Onsager's bound for 47 line charges in an anisotropic harmonic trap

47 classical line charges (or point vortices) move in a plane: 30 of kind A (charge q = 1), 15 of kind B (charge q = 2) and 2 of kind C (charge q = 4). A pair at distance r has the energy −qq′ ln r, and the trap gives each particle q(x² + 2y²)/2. Enclose the lowest energy E₀.

Bounds are rounded outwards (lower ones down, upper ones up). Gaps come from the printed bounds, and shares of the gap are rounded so that they add up.

Onsager's idea is to smear each charge over a disc of radius a. By Newton's theorem that can only lower the repulsions, and it adds the self-energy q²(1/8 − ½ ln a). The result is a charged fluid, whose energy is convex in its density, so it can't lie below the fluid's equilibrium.

The fluid. A uniform ellipse with charge Q = 68 and semi-axes X, Y has the inner field 2Q(x/X, y/Y)/(X + Y). To cancel the trap it needs X(X + Y) = 136 and Y(X + Y) = 68. So (X + Y)² = 204, X = 9.5219 and Y = 4.761. Its energy is Q²[3/8 − ½ ln((X + Y)/2)] = 4624[3/8 − ¼ ln(51)] = −2811.1904.

Smearing also raises a particle's trap energy by (3/8)qa². The two costs are least at a² = (2/3)q, when the disc has the fluid's density, and then total q²(3/8 − ½ ln a). The table uses the unrounded a.
kind | a | cost each | cost in all
A | 0.8165 | 0.476366 | 14.2910
B | 1.1547 | 1.212318 | 18.1848
C | 1.633 | 2.076683 | 4.1534
Subtracting 36.6292 gives E₀ ≥ −2847.820.

The best of 300 numerical descents gives −2847.820 ≤ E₀ ≤ −2847.451. Smearing adds 20.33 to each of its second moments Σqx², which the table compares with the fluid's.
axis | fluid's edge | farthest particle | fluid's moment | crystal's | smeared crystal's
x | 9.52 | 8.51 | 1541 | 1521 | 1541
y | 4.76 | 4.08 | 385.3 | 365.0 | 385.3

Overlapping discs account for 12.7% of the gap (uncertified, from unrounded values): 34 AA pairs within 1.63, the closest at 1.39 (2.9%); 30 AB pairs within 1.97, the closest at 1.71 (4.2%); 10 AC pairs within 2.45, the closest at 2.21 (1.2%); 11 BB pairs within 2.31, the closest at 2.06 (2.8%) and 5 BC pairs within 2.79, the closest at 2.52 (1.6%). The rest is the smeared crystal's energy above the fluid's. Relative to Σq² = 122, the gap is 0.30%. Other shapes, each at its best size, do no better:
smearing | lower bound | gap
hollow rings | −2853.72 | 5.1%
Gaussian clouds | −2850.18 | 2.2%
discs of one radius, 1.094 | −2851.48 | 3.3%